16 free fermions in a polyomino of 14 squares

A B · · C ·
D E F G H I
J K L M N ·

A to N are unit squares. Spinless fermions fill the lowest 16 levels λₙ of the continuum −∇² in their union, which has hard walls. Bound each level and the total energy. Which level is sin πx sin πy?

Bounds are rounded outwards (lower ones down, upper ones up). Gaps and percentages come from the printed bounds.

With area 14, the Li–Yau bound on the sum is 2π×16²/14 ≥ 114.8. Cutting the region into rectangles, and freeing each side that isn't entirely wall, lowers every level. A rectangle's levels are π² times the sum of (half-waves/length)² along x and y:

piece | size | hard on | levels/π²
AB | 2×1 | left, right, top | (1/2)² + (1/2)² = 1/2; 1 + (1/2)² = 5/4; too high: (1/2)² + (3/2)² = 5/2
C | 1×1 | left, right, top | 1 + (1/2)² = 5/4; too high: 1 + (3/2)² = 13/4
DEFGHJKLMN | 5×2 | left, bottom | (1/10)² + (1/4)² = 29/400; (3/10)² + (1/4)² = 61/400; (1/2)² + (1/4)² = 5/16; (7/10)² + (1/4)² = 221/400; (1/10)² + (3/4)² = 229/400; (3/10)² + (3/4)² = 261/400; (1/2)² + (3/4)² = 13/16; (9/10)² + (1/4)² = 349/400; (7/10)² + (3/4)² = 421/400; (11/10)² + (1/4)² = 509/400; (9/10)² + (3/4)² = 549/400; (1/10)² + (5/4)² = 629/400; too high: (3/10)² + (5/4)² = 661/400
I | 1×1 | right, bottom, top | (1/2)² + 1 = 5/4; too high: (3/2)² + 1 = 13/4

Hard partitions raise every level:

piece | size | levels/π²
ABDEJK | 2×3 | (1/2)² + (1/3)² = 13/36; (1/2)² + (2/3)² = 25/36; 1 + (1/3)² = 10/9; (1/2)² + 1 = 5/4; 1 + (2/3)² = 13/9; 1 + 1 = 2; (1/2)² + (4/3)² = 73/36; too high: (3/2)² + (1/3)² = 85/36
C, I | 1×1 | 1 + 1 = 2; too high: 1 + 2² = 5
FGHLMN | 3×2 | (1/3)² + (1/2)² = 13/36; (2/3)² + (1/2)² = 25/36; (1/3)² + 1 = 10/9; 1 + (1/2)² = 5/4; (2/3)² + 1 = 13/9; 1 + 1 = 2; (4/3)² + (1/2)² = 73/36; too high: (1/3)² + (3/2)² = 85/36

Crouzeix–Raviart levels μₙ on triangles of diameter at most h give 1/λₙ ≤ 1/μₙ + (0.1893h)² (Liu). This proves λ₁₈ ≥ 21.9, which lets the Lehmann–Goerisch method turn 17 piecewise polynomial Ritz functions into lower bounds. Level by level, there are four lower bounds and two upper ones:

n | ≥ cut | ≥ enclosing 6×3 box | ≥ Liu | ≥ Lehmann | ≤ Ritz | ≤ partitioned
1 | 0.71 | 1.37 | 2.44 | 2.46330 | 2.46331 | 3.57
2 | 1.50 | 2.19 | 3.38 | 3.40693 | 3.40694 | 3.57
3 | 3.08 | 3.56 | 5.02 | 5.06570 | 5.06572 | 6.86
4 | 4.93 | 4.66 | 6.49 | 6.55409 | 6.55411 | 6.86
5 | 5.45 | 5.48 | 7.68 | 7.78525 | 7.78529 | 10.97
6 | 5.65 | 5.48 | 9.50 | 9.62344 | 9.62349 | 10.97
7 | 6.43 | 6.85 | 10.14 | 10.24039 | 10.24044 | 12.34
8 | 8.01 | 7.95 | 11.56 | 11.70022 | 11.70028 | 12.34
9 | 8.61 | 8.77 | 12.16 | 12.31702 | 12.31709 | 14.26
10 | 10.38 | 10.14 | 12.74 | 12.92596 | 12.92603 | 14.26
11 | 12.33 | 10.96 | 14.30 | 14.55204 | 14.55217 | 19.74
12 | 12.33 | 10.96 | 14.71 | 14.93009 | 14.93021 | 19.74
13 | 12.33 | 11.24 | 16.22 | 16.46583 | 16.46610 | 19.74
14 | 12.55 | 12.33 | 17.15 | 17.44308 | 17.44342 | 19.74
15 | 13.54 | 14.25 | 19.27 | 19.58618 | 19.58942 | 20.02
16 | 15.51 | 14.25 | 19.35 | 19.73916 | 19.73922 | 20.02

Below, bracketing sums the cut and partitioned columns, and the finer Liu row and the last row sum theirs. The other rows are separate runs. Rows with a polynomial degree use Lehmann–Goerisch and Ritz, on meshes that are plain or graded towards the re-entrant corners. Liu's totals are compared with the last upper bound.

method | size | total ≥ | total ≤ | gap/upper | time
bracketing | 4 and 4 pieces | 133 | 215 | 38% | –
Liu, h = 0.50 | 316 edges | 152.3 | – | 18% | 30 ms
Liu, h = 0.13 | 5296 edges | 182.1 | – | 1.5% | 0.5 s
degree 2 | 93 functions | no bound, as Ritz value 17 is 24.22 | 198.3 | – | 4 ms
degree 3 | 223 functions | 176.3 | 185.8 | 5.1% | 20 ms
degree 3, graded | 631 functions | 180.2 | 185.3 | 2.8% | 40 ms
degree 5, graded | 2971 functions | 184.7986 | 184.8033 | 0.0025% | 0.1 s

The function sin πx sin πy vanishes on every grid line, so 2π² = 19.739… is an exact level. Only the enclosure of λ₁₆ contains it, and λ₁₇ ≥ 21.14484, so it is that level, and simple. It has 14 nodal domains, where Courant's theorem allows 16.